A sum of squares for the Hubbard model on a graph of five sites and five bonds

The operator cᵢσ removes an electron of spin σ, with nᵢσ = c†ᵢσcᵢσ and nᵢ = nᵢ↑ + nᵢ↓. Summing over both spins, over all sites and over the bonds 1–2, 1–3, 2–4, 3–4, 4–5, H = −Σ t(c†ᵢσcⱼσ + h.c.) + Σ U nᵢ↑nᵢ↓. There are N particles. Enclose the lowest eigenvalue E₀ for
  t = 1 on 2–4, 3–4 and 2 elsewhere; U = −4; N = 6

Bounds are rounded outwards (lower ones down, upper ones up). Unless stated otherwise, percentages come from the rounded numbers as printed.

The aim is to write the energy as a constant plus squares A†A, whose means cannot be negative. H is unchanged by complex conjugation, ↑ ↔ ↓ and the site permutation (2 3). Average the ground state over the group that these generate, and write ≃ between operators that then have equal means. Then H ≃ −16c†₁↑c₂↑ − 8c†₂↑c₄↑ − 8c†₄↑c₅↑ − 4n₁↑n₁↓ − 8n₂↑n₂↓ − 4n₄↑n₄↓ − 4n₅↑n₅↓. Take
  A₁ = 5c₄↑ − 4c₅↑ + n₁↓c₁↑ − 2n₄↓c₄↑
    A₁†A₁ = 25n₄↑ + 16n₅↑ + n₁↑n₁↓ − 16n₄↑n₄↓ − (20c†₄↑c₅↑ − 5n₁↓c†₁↑c₄↑ + 4n₁↓c†₁↑c₅↑ − 8n₄↓c†₄↑c₅↑ + 2n₁↓n₄↓c†₁↑c₄↑ + h.c.) ≃ 25n₄↑ + 16n₅↑ − 40c†₄↑c₅↑ + n₁↑n₁↓ − 16n₄↑n₄↓ + 10n₁↑c†₁↓c₄↓ − 8n₁↑c†₁↓c₅↓ + 16n₄↑c†₄↓c₅↓ − 4n₁↑n₄↑c†₁↓c₄↓
  A₂ = 3c₁↑ − 2c₂↑ − 2c₃↑ + c₄↑ − n₁↓c₁↑
    A₂†A₂ = 9n₁↑ + 4n₂↑ + 4n₃↑ + n₄↑ − 5n₁↑n₁↓ − (6c†₁↑c₂↑ + 6c†₁↑c₃↑ − 3c†₁↑c₄↑ − 4c†₂↑c₃↑ + 2c†₂↑c₄↑ + 2c†₃↑c₄↑ − 2n₁↓c†₁↑c₂↑ − 2n₁↓c†₁↑c₃↑ + n₁↓c†₁↑c₄↑ + h.c.) ≃ 9n₁↑ + 8n₂↑ + n₄↑ − 24c†₁↑c₂↑ + 6c†₁↑c₄↑ + 8c†₂↑c₃↑ − 8c†₂↑c₄↑ − 5n₁↑n₁↓ + 8n₁↑c†₁↓c₂↓ − 2n₁↑c†₁↓c₄↓
  A₃ = 4c†₁↑ + 4c†₂↑ + 4c†₃↑ + 3c†₄↑ + 2n₁↓c†₁↑
    A₃†A₃ = 57 − 16n₁↑ + 20n₁↓ − 16n₂↑ − 16n₃↑ − 9n₄↑ − 20n₁↑n₁↓ − (16c†₁↑c₂↑ + 16c†₁↑c₃↑ + 12c†₁↑c₄↑ + 16c†₂↑c₃↑ + 12c†₂↑c₄↑ + 12c†₃↑c₄↑ + 8n₁↓c†₁↑c₂↑ + 8n₁↓c†₁↑c₃↑ + 6n₁↓c†₁↑c₄↑ + h.c.) ≃ 57 + 4n₁↑ − 32n₂↑ − 9n₄↑ − 64c†₁↑c₂↑ − 24c†₁↑c₄↑ − 32c†₂↑c₃↑ − 48c†₂↑c₄↑ − 20n₁↑n₁↓ − 32n₁↑c†₁↓c₂↓ − 12n₁↑c†₁↓c₄↓
  A₄ = n₂↓c†₂↑
    A₄†A₄ = n₂↓ − n₂↑n₂↓ ≃ n₂↑ − n₂↑n₂↓
  A₅ = 5c†₄↑ + 8c†₅↑ − 2n₁↓c†₁↑ + 4n₄↓c†₄↑
    A₅†A₅ = 89 + 4n₁↓ − 25n₄↑ + 56n₄↓ − 64n₅↑ − 4n₁↑n₁↓ − 56n₄↑n₄↓ − (40c†₄↑c₅↑ − 10n₁↓c†₁↑c₄↑ − 16n₁↓c†₁↑c₅↑ + 32n₄↓c†₄↑c₅↑ − 8n₁↓n₄↓c†₁↑c₄↑ + h.c.) ≃ 89 + 4n₁↑ + 31n₄↑ − 64n₅↑ − 80c†₄↑c₅↑ − 4n₁↑n₁↓ − 56n₄↑n₄↓ + 20n₁↑c†₁↓c₄↓ + 32n₁↑c†₁↓c₅↓ − 64n₄↑c†₄↓c₅↓ + 16n₁↑n₄↑c†₁↓c₄↓
  A₆ = c†₅↑c₅↓ (a G condition, as squares of one-body operators are called)
    A₆†A₆ = n₅↓ − n₅↑n₅↓ ≃ n₅↑ − n₅↑n₅↓
  (Σn − 6) ≃ −6 + 2n₁↑ + 4n₂↑ + 2n₄↑ + 2n₅↑, whose mean is 0
Let W = 4A₁†A₁ + 12A₂†A₂ + 3A₃†A₃ + 240A₄†A₄ + A₅†A₅ + 120A₆†A₆ − 60(Σn − 6), and compare it with the energy term by term:
operator | coefficient in W | in 30H
c†₁↑c₂↑ | 12·(−24) + 3·(−64) = −480 | −480
c†₂↑c₄↑ | 12·(−8) + 3·(−48) = −240 | −240
c†₄↑c₅↑ | 4·(−40) − 80 = −240 | −240
n₁↑n₁↓ | 4 + 12·(−5) + 3·(−20) − 4 = −120 | −120
n₂↑n₂↓ | 240·(−1) = −240 | −240
n₄↑n₄↓ | 4·(−16) − 56 = −120 | −120
n₅↑n₅↓ | 120·(−1) = −120 | −120
n₄↑ | 4·25 + 12 + 3·(−9) + 31 − 60·2 = −4 | 0
n₁↑c†₁↓c₄↓ | 4·10 + 12·(−2) + 3·(−12) + 20 = 0 | 0
n₅↑ | 4·16 − 64 + 120 − 60·2 = 0 | 0
n₁↑c†₁↓c₅↓ | 4·(−8) + 32 = 0 | 0
n₄↑c†₄↓c₅↓ | 4·16 − 64 = 0 | 0
n₁↑n₄↑c†₁↓c₄↓ | 4·(−4) + 16 = 0 | 0
n₁↑ | 12·9 + 3·4 + 4 − 60·2 = 4 | 0
c†₁↑c₄↑ | 12·6 + 3·(−24) = 0 | 0
n₂↑ | 12·8 + 3·(−32) + 240 − 60·4 = 0 | 0
c†₂↑c₃↑ | 12·8 + 3·(−32) = 0 | 0
n₁↑c†₁↓c₂↓ | 12·8 + 3·(−32) = 0 | 0
1 | 3·57 + 89 − 60·(−6) = 620 | 0
So 30H ≃ W − 620 − 4n₁↑ + 4n₄↑. As ⟨W⟩ ≥ 0 and products of n's have means in [0, 1] and the other terms in [−½, ½], E₀ ≥ (−620 − 4)/30 = −104/5 = −20.8.

For an upper bound, take the product (unnormalized; a ket lists its sites' occupations 0, ↑, ↓ or 2, and its own creation operators stand in the order of those sites, ↑ before ↓):
  2|220⟩ − |2↑↓⟩ + |2↓↑⟩ + 2|202⟩ + 2|↑2↓⟩ + 2|↑↓2⟩ − 2|↓2↑⟩ − 2|↓↑2⟩ + 4|022⟩ on sites 1, 2 and 3, with ⟨c†₁↑c₂↑⟩ = ⟨c†₁↓c₂↓⟩ = ⟨c†₁↑c₃↑⟩ = ⟨c†₁↓c₃↓⟩ = 1/3, ⟨n₁↑n₁↓⟩ = 5/21, ⟨n₂↑n₂↓⟩ = ⟨n₃↑n₃↓⟩ = 2/3
  5|20⟩ + 3|↑↓⟩ − 3|↓↑⟩ + 5|02⟩ on sites 4 and 5, with ⟨c†₄↑c₅↑⟩ = ⟨c†₄↓c₅↓⟩ = 15/34, ⟨n₄↑n₄↓⟩ = ⟨n₅↑n₅↓⟩ = 25/68
The blocks are created one after another. Between two of them, hopping has mean 0, and densities are independent. This gives −16·(1/3) − 8·(15/34) = −452/51 from the hopping and −4·(5/21) − 8·(2/3) − 8·(25/68) = −1098/119 from the interaction. So ⟨H⟩ = −6458/357 ≤ −18.0896.

Hence −20.8 ≤ E₀ ≤ −18.0896, a gap of 31% of the energy that the trial state gains by hopping (8.863). Numerically (uncertified) E₀ ≈ −18.4544, so the lower bound has 87% of the slack. Of the unrounded lower bound's slack in the ground state, in shares rounded to add up, the squares in turn hold 9%, 11%, 7%, 39%, 4%, 24%, and the leftover terms 6%.